Ising network of six spins with a staggered mode

With Pauli matrices X, Y, Z, and no cut-off on the quanta, whose energy is the unit,
H = h + a†a + gV(a + a†), g = 0.3,
h = X₁ + X₂ + X₃ + X₄ + X₅ + X₆ + 0.25(Z₁Z₂ + Z₂Z₃ + Z₂Z₄ + Z₂Z₅ + Z₃Z₄ + Z₃Z₆ + Z₄Z₅ + Z₅Z₆),
V = X₁ − X₂ + X₃ + X₄ + X₅ − X₆.
Enclose the lowest energy E.

Bounds are rounded outwards (lower ones down, upper ones up). Gaps come from the printed numbers.

h has the lowest level −6.118. With |A|² = A†A, dropping |a + gV|² leaves h − 0.09V² ≥ −6.4796, where
V² = 6 − 2(X₁X₂ − X₁X₃ − X₁X₄ − X₁X₅ + X₁X₆ + X₂X₃ + X₂X₄ + X₂X₅ − X₂X₆ − X₃X₄ − X₃X₅ + X₃X₆ − X₄X₅ + X₄X₆ + X₅X₆).
The bound ignores the commutators
C = [h, V] = 0.5i(Y₁Z₂ − Z₁Y₂ − Y₂Z₃ + Z₂Y₃ − Y₂Z₄ + Z₂Y₄ − Y₂Z₅ + Z₂Y₅ + Y₃Z₄ + Z₃Y₄ + Y₃Z₆ − Z₃Y₆ + Y₄Z₅ + Z₄Y₅ + Y₅Z₆ − Z₅Y₆),
D = [V, C] = −2(Y₁Y₂ + Z₁Z₂ + Y₂Y₃ + Z₂Z₃ + Y₂Y₄ + Z₂Z₄ + Y₂Y₅ + Z₂Z₅ − Y₃Y₄ + Z₃Z₄ + Y₃Y₆ + Z₃Z₆ − Y₄Y₅ + Z₄Z₅ + Y₅Y₆ + Z₅Z₆),
C†C = 4 − 0.5(X₁X₂ − Y₁Y₃ − Z₁Z₃ − Y₁Y₄ − Z₁Z₄ − Y₁Y₅ − Z₁Z₅ + X₂X₃ + Y₂Y₃ − Z₂Z₃ + X₂X₄ + X₂X₅ + Y₂Y₅ − Z₂Z₅ − X₃X₄ − Y₃Y₄ − Z₃Z₄ + X₃X₆ − X₄X₅ − Y₄Y₅ − Z₄Z₅ + X₅X₆) − Y₂Y₄ + Z₂Z₄ + Y₂Y₆ + Z₂Z₆ − Y₄Y₆ + Z₄Z₆ + 1.5(Y₃Y₅ + Z₃Z₅) + 0.5(Y₁Z₂Y₃Z₄ + Y₁Z₂Z₃Y₄ − Z₁Y₂Y₃Z₄ − Z₁Y₂Z₃Y₄ + Y₁Z₂Y₃Z₆ − Y₁Z₂Z₃Y₆ − Z₁Y₂Y₃Z₆ + Z₁Y₂Z₃Y₆ + Y₁Z₂Y₄Z₅ + Y₁Z₂Z₄Y₅ − Z₁Y₂Y₄Z₅ − Z₁Y₂Z₄Y₅ + Y₁Z₂Y₅Z₆ − Y₁Z₂Z₅Y₆ − Z₁Y₂Y₅Z₆ + Z₁Y₂Z₅Y₆ − Y₂Y₃Z₄Z₅ − Y₂Z₃Z₄Y₅ + Z₂Y₃Y₄Z₅ + Z₂Z₃Y₄Y₅ − Y₂Y₃Z₄Z₆ + Y₂Z₃Z₄Y₆ + Z₂Y₃Y₄Z₆ − Z₂Z₃Y₄Y₆ − Y₂Y₃Z₅Z₆ − Y₂Z₃Y₅Z₆ − Z₂Y₃Z₅Y₆ − Z₂Z₃Y₅Y₆ − Y₂Z₄Y₅Z₆ + Y₂Z₄Z₅Y₆ + Z₂Y₄Y₅Z₆ − Z₂Y₄Z₅Y₆ + Y₃Y₄Z₅Z₆ − Y₃Z₄Z₅Y₆ + Z₃Y₄Y₅Z₆ − Z₃Z₄Y₅Y₆) − Y₂Z₃Y₄Z₅ + Z₂Y₃Z₄Y₅ + Y₂Z₃Z₅Y₆ + Z₂Y₃Y₅Z₆ + Y₃Z₄Y₅Z₆ − Z₃Y₄Z₅Y₆.

Eigenstates have ⟨[H, Va]⟩ = ⟨(C − V)a − gV²⟩ = 0. Adding cg times this and its adjoint turns the square into |a + g(1 − c)V − gcC|², and leaves h − g²[(1 + c²)V² − c(1 − c)D + c²C†C]. Its lowest level, a lower bound on E for any c, is at least −6.4781 at c = 0.02, −6.4776 at 0.03, −6.4769 at 0.05, −6.4775 at 0.1 and −6.4814 at 0.15 (near the best of eleven values tried, 30 ms in all). For c = 0.05 the operator is
h − 0.090225V² + 0.004275D − 0.000225C†C.

The adiabatic bound works with the coordinate q = (a + a†)/2 instead. The zero-point energy of an oscillator of frequency κ gives a†a ≥ (1 − κ²)q² − (1 − κ)/2, and what is left can be minimized at each q. The lowest level of h + 0.6qV is concave in q, so it lies above its chords, and its slope is at most 3.6 in size. At q = −2.4, −2, …, 2.4 it is at least −6.77, −5.425, −4.573, −4.756, −5.185, −5.647, −6.118, −6.593, −7.07, −7.548, −8.041, −9.291, −10.716. With κ = 0.45 the worst piece is −6.116 − 1.1925q + 0.7975q² − 0.275, at q ≈ 0.748, so E ≥ −6.837. A finer and wider grid gives −6.8360 at κ = 0.45, and a coherent state at q = 0.6 gives E ≤ −6.470.

Ritz gives −6.394 with 1 quantum, −6.458 with 2, −6.47170 with 4 and −6.4718973 with 8. From below, E ≥ x if every 64×64 pivot Fₙ = h + n − x − (n + 1)g²VFₙ₊₁⁻¹V is positive, where a completed square shows Fₙ ≥ n/2 for large n. With that and Ritz at 23 quanta, E is in [−6.4718980, −6.4718979] (0.2 s). Relative to the shift from h's level (≈ 0.354) the gaps are 2.2% (square), 1.4% (commutator) and 103% (adiabatic).

uncertified means | h | V² | D | C†C
lowest level at c = 0 | −6.11 | 4.08 | 0.98 | 1.85
at c = 0.05 | −6.11 | 4.07 | 0.91 | 1.84
Ritz state, with ⟨a†a⟩ ≈ 0.36 | −6.11 | 4.03 | 0.73 | 1.82

As g varies, with the lower bounds on the left:
g | square | commutator (c) | adiabatic (κ) | E | coherent state
0.075 | −6.141 | −6.141 (0.05) | −6.272 (0.85) | [−6.140, −6.139] | −6.139
0.15 | −6.208 | −6.208 (0.05) | −6.441 (0.7) | [−6.206, −6.205] | −6.205
0.225 | −6.321 | −6.320 (0.05) | −6.627 (0.55) | [−6.317, −6.316] | −6.315
0.3 | −6.480 | −6.477 (0.05) | −6.836 (0.45) | [−6.472, −6.471] | −6.470
0.45 | −9.358 | −9.353 (0.02) | −9.830 (0.05) | [−9.338, −9.337] | −9.336
0.6 | −15.000 | −14.997 (0.01) | −15.488 (0) | [−14.988, −14.987] | −14.977